Vibrational levels v = 0 to 3 of ¹¹⁸Sn²⁸Si

The ³Σ⁻ state of ¹¹⁸Sn²⁸Si, not rotating and with electron spin ignored, is modelled in cm⁻¹ on the whole line by

H = −1.074 d²/dx² + V, V = 28470y² − 200y³ + 700y⁴ + 300y⁵ + 1400y⁶, y = 1 − e⁻ˣ < 1.

Here x = 1.2(r − 2.516) for a bond length r in Å, and the reduced mass 22.611 u gives the kinetic coefficient K = 1.074. V was fitted to CCSD(T)/def2-TZVPP energies from 2.29 to 2.90 Å (rms error 0.2 cm⁻¹ about its unrounded minimum) and made to keep a single well outside that range; the rounded numbers define H.

Enclose the eigenvalues E₀ < … < E₃. Could a single Morse curve have these 4 levels? All claims are about this model, not about experiment.

Bounds, including derived ones and any figure marked "at least", are rounded outwards (lower ones down, upper ones up). Unless stated otherwise, widths and differences come from the printed numbers.

A lower bound on E₃ from a trial function needs one on E₄ first. The Morse curve M = 28500y² − 2 lies under V, since V − M ≈ 2 − 30y² − 200y³ + 700y⁴ + 300y⁵ + 1400y⁶ is never negative for y ≤ 1 (Sturm's theorem). Its levels, 349.9086(v + ½) − 1.074(v + ½)² − 2, are lower bounds by the min–max principle: E₀ ≥ 172.6, E₁ ≥ 520.4, E₂ ≥ 866.0, E₃ ≥ 1209.5 and E₄ ≥ 1550.8.

As trial functions take φ_v = exp(−(162.386 − v)x − 162.9e⁻ˣ) L_v^(324.772 − 2v)(325.8e⁻ˣ), with L a Laguerre polynomial. They are the eigenfunctions of a Morse curve close to 28500(y − 8.59×10⁻⁵)², and their mean energies ε and variances σ² are rational. Kato's inequalities, ε − σ²/(β − ε) ≤ E_v ≤ ε + σ²/(ε − α) for E_(v−1) ≤ α < ε < β ≤ E_(v+1), pass each level's best bound so far to its neighbour. Going down, the first step is 1211.276939 − 0.2593/(1550.8 − 1211.276939) for E₃. Going up from E₀ ≤ 174.61218, the first step is 522.248575 + 0.07255/347.636395 for E₁.

v | ε | σ² | lower | upper
0 | 174.612170 | 0.04127 | 174.61205 | 174.61218
1 | 522.248575 | 0.07255 | 522.24836 | 522.24879
2 | 867.801719 | 0.1053 | 867.80141 | 867.80203
3 | 1211.276939 | 0.2593 | 1211.27617 | 1211.27770

Lehmann's method uses all functions at once: if (H − λ)(H − 1550.8) is negative on a j-dimensional space, at least j levels lie between λ and 1550.8, and as at most 4 lie below that, E_(4−j) > λ. Take exp(−(159.386 + k)x − 162.9e⁻ˣ) for k = 0, …, N − 1, which span φ₀ to φ₃ at N = 4. With Ritz values from above, the widths, in parts per million of the fundamental (347.6 cm⁻¹), are as follows. The first row is the table above, and the others are taken before rounding. Only the first row's time includes optimizing the exponents.

functions | E₀ | E₁ | E₂ | E₃ | time
one each | 0.37 | 1.2 | 1.8 | 4.4 | 500 ms
N = 4 | 0.0072 | 0.086 | 0.37 | 2.1 | 6 ms
N = 8 | <0.001 | <0.001 | <0.001 | 0.012 | 8 ms
N = 12 | <0.001 | <0.001 | <0.001 | <0.001 | 10 ms

Combining the same 4 functions divides the width by 51 for E₀, and by 2.1 for E₃. For v = 1, ε is provably below E_v (by 1.5×10⁻⁵), so the mean alone would have been a false upper bound. The best of these enclosures for ¹¹⁸Sn²⁸Si, rounded outwards, are:

v | E_v | E_v − 2E_(v−1) + E_(v−2)
0 | [174.61207, 174.61208] | –
1 | [522.24859, 522.24860] | –
2 | [867.80167, 867.80168] | [−2.08346, −2.08342]
3 | [1211.27666, 1211.27667] | [−2.07811, −2.07807]

A Morse spectrum has equal second differences, so these levels are not one. Extrapolating it from the lowest three gives 3E₂ − 3E₁ + E₀ for v = 3. That lies in [1211.27128, 1211.27135], and is too low by at least 0.0053 cm⁻¹.

Gaps and ratios use the printed bounds unless stated. Intermediate decimals and uncertified values are each rounded from full precision.